A ring of 15 squares around 1/2 of a flux quantum

A · B C ·
D E F G H
I ○ ○ ○ J
K L M N O

A flux f = 1/2 threads the hole ○, and the lettered unit squares are field-free, with Neumann walls. Bound the lowest eigenvalue λ₁ of the continuum magnetic Laplacian.

Bounds, including those on the difference between two levels, are rounded outwards (lower ones down, upper ones up). Gaps and that difference come from the printed bounds.

For an upper bound, let ψ have constant modulus, and let its phase change only across the strips from the hole to the outside: E, I, J, L, M and N of length 1; BF and CG of length 2. They add like resistors, to Σ1/length = 7, so λ₁ ≤ π²/(15×7) ≤ 0.0940.

From below, split ψ into its means on the squares and a remainder, which costs at least π². That gives 1/λ₁ ≤ 1/a + 1/π², where a is the lowest level of the squares' graph Laplacian, with the phase π on KL. Less 0.046, that matrix has these Gaussian pivots:

square | neighbours | diagonal | pivot
A | D | 0.954 | 0.954
B | C F | 1.954 | 1.954
C | B G | 1.954 | 1.442
D | A E I | 2.954 | 1.906
E | D F | 1.954 | 1.429
F | B E G | 2.954 | 1.561
G | C F H | 2.954 | 1.085
H | G J | 1.954 | 1.032
I | D K | 1.954 | 0.973
J | H O | 1.954 | 0.902
K | I L | 1.954 | 0.831
L | K M | 1.954 | 0.751
M | L N | 1.954 | 0.623
N | M O | 1.954 | 0.349
O | J N | 1.954 | 0.0038

All 15 are positive, so a > 0.046 and λ₁ ≥ 0.0457. On Crouzeix–Raviart triangles of diameter h:

h | edges | Liu's bound | linear Ritz | gap/Ritz | time
1 | 104 | 0.0505 | 0.0605 | 17% | 20 ms
1/2 | 388 | 0.0530 | 0.0570 | 7.0% | 40 ms
1/4 | 1496 | 0.0540 | 0.0557 | 3.1% | 70 ms
1/8 | 5872 | 0.05453 | 0.05516 | 1.1% | 0.3 s

Given Liu's bound on a higher level, Lehmann–Goerisch with quartic elements encloses two.

f | graph bound | given | λ₁ | λ₂ | strips' bound
1/16 | 0.000873 | λ₃ ≥ 0.29 | 0.001058 to 0.001059 | 0.2337 to 0.2339 | π²/6720 ≤ 0.00147
1/8 | 0.00348 | λ₃ ≥ 0.321 | 0.004225 to 0.004227 | 0.2059 to 0.2060 | π²/1680 ≤ 0.00588
1/4 | 0.0137 | λ₃ ≥ 0.384 | 0.01676 to 0.01677 | 0.1544 to 0.1545 | π²/420 ≤ 0.0235
3/8 | 0.0303 | λ₃ ≥ 0.441 | 0.03679 to 0.03680 | 0.1106 to 0.1107 | 3π²/560 ≤ 0.0529
7/16 | 0.0399 | λ₃ ≥ 0.462 | 0.04818 to 0.04820 | 0.09331 to 0.09333 | 7π²/960 ≤ 0.0720
1/2 | 0.0457 | λ₃ ≥ 0.471 | 0.05483 to 0.05484 | 0.08468 to 0.08469 | π²/105 ≤ 0.0940

At f = 1/2 they avoid crossing by 0.0298 to 0.0299, and the lower quartic state has these probabilities, in percent and uncertified:

 9.9    · 11.7 11.3    ·
 8.7 10.2 11.1 10.2  8.2
 5.6    ○    ○    ○  5.2
 3.1  1.1  0.1  0.9  2.7